The transverse-field Ising model on a pentagonal bipyramid, at Γ = 4

With Pauli matrices on 7 sites, H = C − Γ Σ Xᵢ and C = Σ J ZᵢZⱼ over 15 bonds:
J = 2 on 1–6, 1–7, 2–6, 2–7, 3–6, 3–7, 4–6, 4–7, 5–6, 5–7
J = 1 on 1–2, 1–5, 2–3, 3–4, 4–5
Bound the lowest energy E₀.

Bounds are rounded outwards (lower ones down, upper ones up), and the values g(b) are rounded down before they are summed. Errors come from the printed bounds.

C is least, −15, in 2 configurations, such as {1…5} down, which frustrates 1–2, 1–5, 2–3, 3–4, 4–5. So −15 − 7×4 = −43 ≤ E₀ ≤ −28, the energy with every X = 1. Give each site half of its bonds' energy, of size at most ½Σ|J|. Xᵢ anticommutes with that, so E₀ ≥ −5×√(4² + 3²) − 2×√(4² + 5²) ≥ −37.807. That ignores frustration. Sharing out only 0.8C, and bounding the rest by C's minimum, E₀ ≥ −0.2×15 − 5×√(4² + 2.4²) − 2×√(4² + 4²) ≥ −37.638.

No off-diagonal element is positive, so E₀ ≥ min Hψ/ψ over configurations, for any ψ > 0 (Barta). Take ψ = r^(C/2) with r = 0.903. If flipping site i raises C by 2bᵢ, then Hψ/ψ = Σ g(bᵢ) with g(b) = −b/2 − 4×0.903ᵇ, which is at least −6.442 at b = 10, −5.169 at 6, −4.66 at 4, −4.262 at 2, −4 at 0, −3.906 at −2, −4.017 at −4, −4.378 at −6, −6.097 at −10. The worst configuration at each value of C:
C | configurations | down spins of the worst | Hψ/ψ
−15 | 2 | {1…5} | 2g(10) + 5g(2) ≥ −34.194
−11 | 10 | {1,2,3,4} | 2g(6) + 2g(4) + 2g(2) + g(−2) ≥ −32.088
−7 | 10 | {1,2,4} | g(6) + 2g(4) + 2g(2) + 2g(−2) ≥ −30.825
−3 | 30 | {1,2,3} | 2g(4) + 3g(2) + 2g(−4) ≥ −30.14
1 | 50 | {1,3} | 2g(6) + 3g(−2) + 2g(−4) ≥ −30.09
5 | 14 | {6} | g(10) + 5g(−2) + g(−10) ≥ −32.069
13 | 10 | {1} | g(6) + 2g(−4) + 4g(−6) ≥ −30.715
25 | 2 | {} | 5g(−6) + 2g(−10) ≥ −34.084
So Barta's bound is E₀ ≥ −34.194.

The eigenvector certifies −30.61022 ≤ E₀ ≤ −30.61021. It has mean X ≈ 0.90, and weight ≈ 0.12 on the 2 minima of C. Optimized Barta and Rayleigh bounds, with sizes counted after symmetry, and errors from that upper end relative to the 2.61021 that it gains below −28:
  log ψ ∝ C (1 parameter): −34.179 (137%) and −30.461 (5.7%)
  a weight per bond (2 parameters): −32.151 (59%) and −30.526 (3.2%)
  + ZᵢZⱼ at distance 2 (4 parameters): −30.952 (13%) and −30.6061 (0.16%)
  + any function of each bᵢ (10 parameters): −30.6140 (0.15%) and −30.6102 (<0.01%)
Minimizing ⟨H⟩ subject only to ⟨O†O⟩ ≥ 0 needs no enumeration. It gives −30.841 (8.8%; 14 moments) with O spanned by 1 and single Paulis, −30.841 (8.8%; 25 moments) with bond ZZ too and −30.6110 (0.030%; 108 moments, 0.3 s) with all bond strings.

The two simple lower bounds at other fields, each retuned, with wC shared out among the sites and the rest bounded by C's minimum:
Γ | w | anticommutation ≥ | r | Barta ≥ | E₀ ≤
0.25 | 0.05 | −16.42 | 0.672 | −15.58 | −15.08
1 | 0.2 | −20.66 | 0.787 | −18.28 | −16.26
3 | 0.6 | −31.98 | 0.8811 | −28.34 | −24.60
10 | 1 | −74.57 | 0.9544 | −73.09 | −71.03